Sums of squares for a spin-½ chain with XXX, YZY and Z terms

Each site n ∈ ℤ has a spin ½, with Pauli matrices Xₙ, Yₙ, Zₙ, and

H = Σₙ [XₙXₙ₊₁Xₙ₊₂ − 0.75 YₙZₙ₊₁Yₙ₊₂ − Zₙ].

Bound the ground-state energy per site, e, by writing H as a constant plus squares.

Bounds are rounded outwards (lower ones down, upper ones up). Gaps come from the printed numbers, unless stated otherwise.

Term by term, e ≥ −2.75. Anticommuting terms do better: (X₁X₂X₃ − 0.75Y₁Z₂Y₃ − Z₁)² = 2.5625, so e ≥ −√2.5625 ≥ −1.601.

A square A†A has a nonnegative mean, and a Pauli string's lies in [−1, 1]. Write ≃ for equality once summed over translates.
A = 8 − 3Z₃ − 3Z₁Z₃ + 5X₃X₄X₅ − 4Y₃Z₄Y₅ has A†A = 123 + 18Z₁ − 48Z₃ − 48Z₁Z₃ + 80X₃X₄X₅ − 64Y₃Z₄Y₅ ≃ 123 − 30Z₁ − 48Z₁Z₃ + 80X₁X₂X₃ − 64Y₁Z₂Y₃.
B = 7X₁Y₂ + 3iY₁Y₂ − 9iZ₂X₃ + 4Z₂Y₃ + 2iX₁Z₃ − 5Y₁Z₃ has B†B = 184 − 62Z₁ − 72Z₃ + 126X₁X₂X₃ − 16X₁Z₂X₃ + 24Y₁X₂Y₃ − 90Y₁Z₂Y₃ ≃ 184 − 134Z₁ + 126X₁X₂X₃ − 16X₁Z₂X₃ + 24Y₁X₂Y₃ − 90Y₁Z₂Y₃.
C = 6Z₁X₂ + Z₁Z₂ + 2X₂Z₃ + 5Z₂Z₃ + 5X₁X₃ + 4iX₁Y₃ + 10iY₁X₃ − 5Y₁Y₃ has C†C = 232 − 140Z₁ − 140Z₃ + 164Z₁Z₃ + 136X₁X₂X₃ + 60X₁Z₂X₃ − 88Y₁X₂Y₃ − 108Y₁Z₂Y₃ ≃ 232 − 280Z₁ + 164Z₁Z₃ + 136X₁X₂X₃ + 60X₁Z₂X₃ − 88Y₁X₂Y₃ − 108Y₁Z₂Y₃.
The summand of H is then ≃ 0.0039 A†A + 0.00424 B†B + 0.00113 C†C − 1.52202 + 0.00156 Z₁ + 0.00188 Z₁Z₃ + 0.00008 X₁X₂X₃ + 0.00004 X₁Z₂X₃ − 0.00232 Y₁X₂Y₃ + 0.00324 Y₁Z₂Y₃, so e ≥ −1.53114, after subtracting the sizes of the leftover strings.

Matrix-product states of bond dimension χ give e ≤ −1.246 (χ = 2), −1.327 (χ = 4), −1.336 (χ = 8) and −1.338 (χ = 16 to 32). From its unrounded means, the best has ⟨A†A⟩ = 20, ⟨B†B⟩ = 19 and ⟨C†C⟩ = 20. With their weights these contribute 0.078 + 0.081 + 0.023 = 0.182 to its excess of about 0.193 over −1.53114, and the leftover strings the rest. The best product state found has −1.172, which puts the correlation energy at about 0.166. Gaps to −1.338 below are fractions of that.

A semidefinite program finds the best squares built from all strings, of limited length, in a window of sites, with leftover terms of H bounded by their size:

most factors | most sites spanned | window | strings | e ≥ | gap | time
1 | 1 | 4 | 13 | −2.75 | 851% | 0.02 s
1 | 1 | 12 | 37 | −2.75 | 851% | 0.03 s
2 | 2 | 4 | 40 | −1.75001 | 248% | 0.04 s
2 | 2 | 10 | 112 | −1.627 | 174% | 0.4 s
2 | 3 | 6 | 100 | −1.457 | 72% | 0.3 s
3 | 3 | 4 | 112 | −1.487 | 90% | 0.2 s
3 | 3 | 6 | 208 | −1.453 | 69% | 2 s
2 | 3 | 10 | 184 | −1.434 | 58% | 3 s

So −1.434 ≤ e ≤ −1.338. The lower bound comes from the row (2, 3, 10), by a separate certificate that is not printed. The row (2, 3, 6) falls from −1.457 to −1.463 when the squares may not use XₙYₙ₊₁ anywhere, −1.463 without YₙXₙ₊₁, −1.463 without XₙZₙ₊₁, −1.463 without ZₙXₙ₊₁, −1.463 without YₙYₙ₊₁ and −1.460 without ZₙZₙ₊₁. Dropping XₙYₙ₊₂ or YₙXₙ₊₂ alone widens its unrounded gap by under 2%. Other strings, which it uses no more than these, were not tested.

uncertified mean | best row's optimum | trial state
XₙXₙ₊₁Xₙ₊₂ | −0.584 | −0.438
YₙZₙ₊₁Yₙ₊₂ | 0.515 | 0.378
Zₙ | 0.463 | 0.617
ZₙZₙ₊₂ | 0.389 | 0.529
XₙZₙ₊₁Xₙ₊₂ | −0.158 | −0.183
YₙXₙ₊₁Yₙ₊₂ | 0.152 | 0.163